Weighted cluster bounds for the ionic Hubbard model on the dimerized chain at n = 1

Spin-½ electrons move on an infinite one-dimensional lattice with sites A and B in each cell. Each cell's bonds, with the far end's cell offset in brackets, are of two types:
  α (strong): A–B, with t = 1
  β (weak): B–A(1), with t = 0.3
Each site has two bonds.

  H = −Σ_bonds t T_ij + Σ_sites [(U/2) q_i² + ε q_i],

with T_ij = Σ_σ (c†_iσ c_jσ + h.c.) and q_i = n_i − 1. Here U = 8; ε = 0.5 on A; ε = −0.5 on B. There is n = 1 electron per site, and e is the ground-state energy per site. How well do clusters of 2 to 8 sites, and stars, bound e from below?

Bounds are rounded outwards (lower ones down, upper ones up), and levels are rounded down unless marked “about”. Unless stated otherwise, gaps and percentages come from the printed numbers.

Single bonds. Sharing each site's terms equally among its bonds writes H as a sum of two-site operators h.
  α, 1 per cell (1 = A, 2 = B): h = −T_12 + 2(q_1² + q_2²) + 0.25 q_1 − 0.25 q_2. Its covalent and two ionic singlets form [[0, −√2, −√2], [−√2, 4.5, 0], [−√2, 0, 3.5]]. With N = 0 to 4 electrons the lowest levels are 4, 2 − 0.25√17 ≥ 0.9692, −0.8361, 2 − 0.25√17 ≥ 0.9692 and 4.
  β, 1 per cell (1 = B, 2 = A): h = −0.3 T_12 + 2(q_1² + q_2²) − 0.25 q_1 + 0.25 q_2. Its covalent and two ionic singlets form [[0, −0.3√2, −0.3√2], [−0.3√2, 3.5, 0], [−0.3√2, 0, 4.5]]. The levels are 4, 2 − 0.05√61 ≥ 1.6094, −0.0894, 2 − 0.05√61 ≥ 1.6094 and 4.
The minima add, so e ≥ [−0.8361 − 0.0894]/2 ≥ −0.4628.

Stars. Give each site its own terms and half of each of its bonds. Its neighbours then enter through a single orbital 2, with hopping ½√(Σt²).
  A: Σt² = 1² + 0.3², so h = −√0.2725 T_12 + 4 q_1² + 0.5 q_1, with lowest levels 3.5, 1.75 − 0.05√1334 ≥ −0.0762, −0.2595, 2.25 − 0.05√2134 ≥ −0.0598 and 4.5 for N = 0 to 4.
  B: Σt² = 1² + 0.3², so h = −√0.2725 T_12 + 4 q_1² − 0.5 q_1, with lowest levels 4.5, 2.25 − 0.05√2134 ≥ −0.0598, −0.2595, 1.75 − 0.05√1334 ≥ −0.0762 and 3.5 for N = 0 to 4.
So e ≥ [−0.2595 − 0.2595]/2 = −0.2595.

Upper bounds come from trial states. Uncorrelated sites, filled at random so as to minimize just the on-site terms, have energy 0. A Hartree–Fock state (local spins up to 0.48, hardly any net spin) gives e ≤ −0.137890. A matrix-product state of bond dimension 16 gives e ≤ −0.245170. A gap is the distance from a lower bound to −0.245170, relative to the energy 0.245170 gained over the uncorrelated sites.

Anderson's clusters. Averaging a ground state over the lattice's symmetries keeps its energy and gives equivalent terms equal means. So if a cluster operator h has the same total coefficient, for each type of term, as one cell of H − μ Σ q_i, then 2e = ⟨h⟩, which is at least the lowest level λ of h over all sectors of particle number and Sᶻ. Each bound has its own best μ, and a cluster's means refer to a mixture of the lowest states of h with the right density. The table gives the lower bound on e when each total is shared equally, and when the shares are optimized. Sites are named by position, so B1 is site B of cell 1.
row | sites | bonds | largest sector | equal weights | optimized | gap | seconds
(a) | A0 B0 A1 | 1α 1β | 9 | −0.311430 | −0.252419 | 3.0% | <0.1
(b) | A0 B0 A1 B1 | 2α 1β | 36 | −0.252167 | −0.247221 | 0.84% | <0.1
(c) | A0 B0 A1 B1 A2 | 2α 2β | 100 | −0.284290 | −0.245360 | 0.077% | 0.2
(d) | A0 B0 A1 B1 A2 B2 | 3α 2β | 400 | −0.248467 | −0.245303 | 0.054% | 0.4
(e) | A0 B0 A1 B1 A2 B2 A3 | 3α 3β | 1225 | −0.272469 | −0.245214 | 0.018% | 2
(f) | A0 B0 A1 B1 A2 B2 A3 B3 | 4α 3β | 4900 | −0.247331 | −0.245212 | 0.017% | 54
With equal weights (c) and (e) each lose to some smaller cluster. Optimized, (c) with 5 sites beats every equal-weight row.

Number the sites as listed, from 1. Row (a) has bonds α 12, β 23. Its optimized weights, at μ = −0.23, round to
  h = −T_12 − 0.3 T_23 + 4 q_1² + 4 q_2² + 0.73 q_1 − 0.27 q_2.
With 0, 1, 2, … electrons the lowest levels are about 7.54, 2.64, −0.502, −0.505, −0.502, 3.11, 8.46. The proved minimum gives e ≥ −0.504989/2 ≥ −0.252495. A separate certificate, not shown, has less rounded coefficients, and its own minimum over all particle numbers gives −0.252419.

Row (b) has bonds α 12 34, β 23. Its optimized weights, at μ = 0, round to
  h = −0.5 T_12 − 0.5 T_34 − 0.3 T_23 + 0.27 q_1² + 3.73 q_3² + 3.73 q_2² + 0.27 q_4² + 0.03 q_1 + 0.47 q_3 − 0.47 q_2 − 0.03 q_4.
The levels are about 8.00, 3.65, 0.35, −0.09, −0.494, −0.09, 0.35, 3.65, 8.00. The proved minimum gives e ≥ −0.494441/2 ≥ −0.247221.

Row (c) has bonds α 12 34, β 23 45. In its certificate, at μ = −0.004, h is the sum over rows of the coefficient times the average of the operators.
operators | equal share | mean at equal shares (uncertified) | optimized coefficient, rounded
T_ij on α bonds, total −1:
  T_12 | 1/2 | 1.03 | −0.079
  T_34 | 1/2 | 1.03 | −0.921
T_ij on β bonds, total −0.3:
  T_23 | 1/2 | 0.10 | −0.17
  T_45 | 1/2 | 0.11 | −0.13
q_i² on A, total 4:
  q_1² | 1/3 | 0.07 | 0.01
  q_3² | 1/3 | 0.07 | 3.99
  q_5² | 1/3 | 0.003 | 0
q_i² on B, total 4:
  q_2² | 1/2 | 0.07 | 0.627
  q_4² | 1/2 | 0.07 | 3.373
q_i on A, total 0.504:
  q_1 | 1/3 | 0.00 | 0.003
  q_3 | 1/3 | 0.00 | 0.501
  q_5 | 1/3 | 0.00 | 0
q_i on B, total −0.496:
  q_2 | 1/2 | 0.00 | −0.078
  q_4 | 1/2 | 0.00 | −0.418
The levels are about 7.99, 3.41, 0.26, −0.454, −0.490, −0.491, −0.491, −0.452, 0.11, 3.08, 8.01. The proved minimum gives e ≥ −0.490919/2 ≥ −0.245460. A separate certificate with less rounded coefficients gives −0.245360. Equal weights let ⟨q_3²⟩ exceed ⟨q_5²⟩ by 0.07, and the optimum brings both to about 0.06.

Reweighting (c) gains 0.038930, or 99.5% of its gap at equal weights. By the unrounded bounds of separate runs, reweighting only q_i² gives 91% of that gain, only T_ij gives under 1% and only q_i gives under 1%. Reweighting all but q_i² gives under 1%, all but T_ij gives 92% and all but q_i gives 98%.

Result: −0.245212 ≤ e ≤ −0.245170, a gap of 0.017%. The lower bound comes from row (f), by a separate certificate that is not shown. The best mean-field energy found, −0.137890, is too high by 0.107280 to 0.107322.